The one-dimensional soft-Coulomb model of [H–He–H–H]⁺

Four electrons on a continuous line repel by w(r) = 1/√(r² + 0.5625), in atomic units. Fixed nuclei of charges 1, 2, 1 and 1 at x = −3.75, −1.75, 1.25 and 3.75 attract each with v(x) = −1/√((x + 3.75)² + 0.5625) − 2/√((x + 1.75)² + 0.5625) − 1/√((x − 1.25)² + 0.5625) − 1/√((x − 3.75)² + 0.5625). E is the lowest singlet, and E′ the lowest triplet. Nuclear repulsion is not included.

Bounds, including those on v, orbital energies and Onsager's cost, are rounded outwards (lower ones down, upper ones up). Gaps and the percentage recovered come from the printed numbers.

Cutting the line at ±12 with Neumann conditions can only lower E, and v ≥ −0.455 outside. With one, two, three or four electrons out there, their repulsion dropped and the rest bounded as below, the energy is at least −6.588 − 0.455 = −7.043, −5.036 − 2 × 0.455 = −5.946, −2.949 − 3 × 0.455 = −4.314 or −4 × 0.455 = −1.820. So a lower bound for |x| < 12 holds on the whole line, up to −7.043.

At the nuclei, v(−3.75) = −4/3 − 2/√4.5625 − 1/√25.5625 − 1/√56.8125 = −2.600, v(−1.75) = −1/√4.5625 − 8/3 − 1/√9.5625 − 1/√30.8125 = −3.638, v(1.25) = −1/√25.5625 − 2/√9.5625 − 4/3 − 1/√6.8125 = −2.561 and v(3.75) = −1/√56.8125 − 2/√30.8125 − 1/√6.8125 − 4/3 = −2.209. Inside the cuts, orbitals 1 to 4 have energies of at least −2.949, −2.239, −2.031, −1.724. Dropping w gives E ≥ −2 × 2.949 − 2 × 2.239 = −10.376.

Onsager: w is positive definite, so the four electrons with countercharges 0.7, 1.3, 0.9 and 0.6 at −3.75, −1.75, 1.25 and 3.75 have energy ≥ 0, self-terms included. In place of their repulsion, v becomes −0.3/√((x + 3.75)² + 0.5625) − 0.7/√((x + 1.75)² + 0.5625) − 0.1/√((x − 1.25)² + 0.5625) − 0.4/√((x − 3.75)² + 0.5625), at a cost of ½(4 + 0.7² + 1.3² + 0.9² + 0.6²)w(0) + 0.91w(2) + 0.54w(2.5) + 1.17w(3) + 0.63w(5) + 0.78w(5.5) + 0.42w(7.5) ≤ 6.233. The new levels inside the cuts give E ≥ −2 × 0.837 − 2 × 0.533 − 6.233 = −8.973, recovering 50% of w's effect (about 2.83).

A preliminary trial state gives E ≤ −7.53. Bazley's inequality w ≥ P[P(w + c)⁻¹P]⁻¹P − c holds for any projection P and shift c > 0. If P keeps the orbital products with energy under the cutoff −7.53 + 6c, all others stay at or above −7.53, and a finite matrix gives the bound. Projected singly, the pairs in the orbitals (1,1,2,2), even or odd under exchange, would trade means for harmonic means:
pair | number | ⟨w⟩ | 1/⟨1/(w + 0.1)⟩ − 0.1
(1,1) even | 1 | 0.934 | 0.828
(1,2) odd | 3 | 0.526 − 0.081 ≈ 0.445 | 0.384
(1,2) even | 1 | 0.526 + 0.081 ≈ 0.607 | 0.468
(2,2) even | 1 | 0.600 | 0.422
First order is about −10.376 + 0.934 + 3 × 0.445 + 0.607 + 0.600 ≈ −6.900. The cutoff −6.93 keeps 212 singlets and gives −7.562. The best trial state's main configurations in the first eight orbitals have these uncertified weights.
orbitals | energy | in that matrix's lowest state | in the best trial state
(1,1,2,4) | −2 × 2.949 − 2.239 − 1.724 = −9.861 | 0.3398 | 0.3343
(1,1,2,2) | −2 × 2.949 − 2 × 2.239 = −10.376 | 0.2622 | 0.2552
(1,1,2,3) | −2 × 2.949 − 2.239 − 2.031 = −10.168 | 0.2106 | 0.2088
(1,2,2,3) | −2.949 − 2 × 2.239 − 2.031 = −9.458 | 0.0342 | 0.0356
(1,2,3,3) | −2.949 − 2.239 − 2 × 2.031 = −9.250 | 0.0246 | 0.0265
(1,2,3,4) | −2.949 − 2.239 − 2.031 − 1.724 = −8.943 | 0.0205 | 0.0230
(1,1,3,4) | −2 × 2.949 − 2.031 − 1.724 = −9.653 | 0.0206 | 0.0213
all others | – | 0.0875 | 0.0953

Rayleigh–Ritz with walls at ±12 gives upper bounds, and gaps are relative to w's effect, 2.83.
c | cutoff | Neumann states | lower | upper | gap | time
0.1 | −6.93 | 212 | −7.562 | −7.540 | 0.78% | 0.12 s
0.3 | −5.73 | 663 | −7.5515 | −7.5434 | 0.29% | 0.31 s
With fewer states, Neumann cuts at ±5 give −7.676 inside but only −8.195 outside, and walls there give −7.410. Neumann cuts at ±7 give −7.554 inside and −7.477 outside, and walls there give −7.541. Altogether −7.5515 ≤ E ≤ −7.5434.

The same method encloses the other state.
state | bound without w (inside the cuts) | main orbitals and weight | lower | upper | minus E
lowest triplet | −10.168 | (1,1,2,3), 36% | −7.4747 | −7.4658 | [0.0687, 0.0857]

Moving the four nuclei gives:
spacings | nuclear repulsion | that plus E | E′ − E (≥ 0 by Lieb–Mattis)
1, 2, 1.5 | 4.2339 | [−4.907, −4.894] | [0.269, 0.297]
1.5, 2.5, 2 | 3.2765 | [−4.9734, −4.9634] | [0.1419, 0.1629]
2, 3, 2.5 | 2.65698 | [−4.8946, −4.8864] | [0.0687, 0.0857]
2.5, 3.5, 3 | 2.2302 | [−4.800, −4.787] | [0.024, 0.049]
3.5, 4.5, 4 | 1.6849 | [−4.671, −4.652] | [0, 0.025]
So along this path the total has a local minimum between (1, 2, 1.5) and (2, 3, 2.5).